Casimir bounds for Fe₈ as a closed ladder of 4 rungs with crossed diagonals

All 8 sites are Fe³⁺ (s = 5/2). H = Σ J Sᵢ·Sⱼ over 20 bonds (model values, cm⁻¹):
J = 60 on 1–2, 1–4, 1–5, 2–3, 2–6, 3–4, 3–7, 4–8, 5–6, 5–8, 6–7, 7–8
J = 30 on 1–6, 1–8, 2–5, 2–7, 3–6, 3–8, 4–5, 4–7
Bound E₀, the lowest of its 1,679,616 energies, by splitting H into solvable pieces.

Bounds are rounded outwards (lower ones down, upper ones up). Gaps, the slack and its shares come from the printed numbers.

If H is a sum of pieces, E₀ is at least the sum of their lowest eigenvalues. S(A) sums the spins on the sites A, so S(A)² = Σ s(s+1) + 2Σ Sᵢ·Sⱼ. Two such spins of sizes a and b, coupled to c (written a ⊗ b → c), have S(A)·S(B) = [c(c+1) − a(a+1) − b(b+1)]/2. Images are under the 16 symmetries generated by (1 2)(3 4)(5 6)(7 8), (1 4 3 2)(5 8 7 6) and (1 5)(2 6)(3 7)(4 8).

Minimizing each bond, E₀ ≥ −12×60×(5/2)×(5/2 + 1) − 8×30×(5/2)×(5/2 + 1) = −8400. That would need S₁·S(2,4,5,6,8) = −5×8.75 = −43.75, below its minimum −33.75.

A star is a site with some of its neighbours. A linear program shares the couplings among stars:
  15 S₁·S(2,4,5,6,8) ≥ −15×(5/2)×(25/2 + 1) = −506.25 [8 images]
  15 S₁·S(2,4,5) ≥ −15×(5/2)×(15/2 + 1) = −318.75 [8 images]
Pairs in several pieces get their full J: 4×15 = 60 on 1–2, 1–5; 2×15 = 30 on 1–6 (and pairs equivalent by symmetry). So E₀ ≥ −8×506.25 − 8×318.75 = −6600. No weights do better: ⟨Sᵢ·Sⱼ⟩ = −6.25 on 1–2, 1–4, 1–6, 1–8, 2–3, 2–5, 2–7, 3–4, 3–6, 3–8, 4–5, 4–7, 5–6, 5–8, 6–7, 7–8; −8.75 on 1–5, 2–6, 3–7, 4–8 obeys all such inequalities at this energy. But it makes S(1,2,5,6)² = 35 + 2×(−4×6.25 − 2×8.75) = −50, below its minimum 0.

Adding triangles and tetrahedra:
  15 S(1,2,5,6)² ≥ 0; likewise S(1,4,5,8)², S(2,3,6,7)² and S(3,4,7,8)²
  15 S₁·S(2,4) ≥ −15×(5/2)×(5 + 1) = −225 [8 images]
Pairs in several pieces get their full J: 30 + 2×15 = 60 on 1–2; 2×30 = 60 on 1–5 (and pairs equivalent by symmetry). Subtract the squares' s(s+1) terms, 240×8.75 = 2100. So E₀ ≥ −8×225 − 2100 = −3900. Bicliques such as S(1,3,5,7)·S(2,4,6,8) gain nothing.

S(A)², S(B)² and S(A)·S(B) commute, so mixed pieces are solvable too, bonded or not:
  8.6 S₁·S(2,4,5,6) + 1.8 S(2,4,5,6)² is least at 5/2 ⊗ 5 → 5/2: 8.6×(−15) + 1.8×30 = −75 [16 images]
  −3.6 S₁·S(3,6,7) + 1.4 S(3,6,7)² is least at 5/2 ⊗ 5/2 → 5: −3.6×6.25 + 1.4×8.75 = −10.25 [16 images]
  6.4 S₁·S(2,4) ≥ −6.4×(5/2)×(5 + 1) = −96 [8 images]
Pairs in several pieces get their full J: 4×8.6 + 2×6.4 + 2×3.6 + 2×2.8 = 60 on 1–2; 4×3.6 − 4×3.6 = 0 on 1–3, 1–7; 4×8.6 + 4×3.6 + 4×2.8 = 60 on 1–5; 2×8.6 + 4×3.6 + 2×2.8 − 2×3.6 = 30 on 1–6 (and pairs equivalent by symmetry). Subtract the squares' s(s+1) terms, 182.4×8.75 = 1596. So E₀ ≥ −16×75 − 16×10.25 − 8×96 − 1596 = −3728.

Any state's mean energy bounds E₀ from above. A collinear state with 2, 4, 5, 7 down frustrates 1–6, 1–8, 2–5, 2–7, 3–6, 3–8, 4–5, 4–7 and gives −12×375 + 8×187.5 = −3000. In a coupled state Sᵢ acts as gᵢS(A) (projection theorem), with g = 1 at first. Joining A to B adds the energy K times the product S(A)·S(B), where K = Σ J gᵢgⱼ over the bonds between them:
  Align S(1,3) to 5: g = 1/2.
  Align S(2,4) to 5: g = 1/2.
  Align S(5,7) to 5: g = 1/2.
  Align S(6,8) to 5: g = 1/2.
  S(1,3) with S(2,4), 5 ⊗ 5 → 0: product (0 − 30 − 30)/2 = −30, K = 4×60×(1/2)×(1/2) = 60, energy −1800.
  S(5,7) with S(6,8), 5 ⊗ 5 → 0: product (0 − 30 − 30)/2 = −30, K = 4×60×(1/2)×(1/2) = 60, energy −1800.
So E₀ ≤ −2×1800 = −3600, with S = 0.

method | certified E₀ | relative gap to −3636.8
20 bonds | ≥ −8400.0 | 131%
+ 208 stars | ≥ −6600.0 | 81%
+ 20 triangles and tetrahedra | ≥ −3900.0 | 7.2%
+ 129 bicliques | ≥ −3900.0 | 7.2%
40 pieces as above | ≥ −3728.0 | 2.5%
best mixed pieces found (<0.1 s) | ≥ −3725.1 | 2.4%
SDP, ⟨O†O⟩ ≥ 0 for O linear in the spins (5 moments, <0.1 s) | ≥ −4200.1 | 15%
SDP, O quadratic (49 moments, 0.1 s) | ≥ −3651.5 | 0.40%
collinear | ≤ −3000.0 | 18%
coupled | ≤ −3600.0 | 1.0%
matrix-product state (80 multiplets kept, S = 0, 2 s) | ≤ −3636.8 | 0

Uncertified ⟨Sᵢ·Sⱼ⟩, averaged over images, in the matrix-product state (coupled state in brackets): −7.33 (−7.50) on 1–2, −3.96 (0.00) on 1–5, 3.46 (0.00) on 1–6. The last split's slack, −3636.8 + 3728 = 91.2, divides among its pieces by how far their means in that state (from unrounded correlations) exceed their minima:
piece | mean | minimum | share with images
8.6 S₁·S(2,4,5,6) + 1.8 S(2,4,5,6)² | −72.44 | −75 | 45%
−3.6 S₁·S(3,6,7) + 1.4 S(3,6,7)² | −8.21 | −10.25 | 36%
6.4 S₁·S(2,4) | −93.8 | −96 | 19%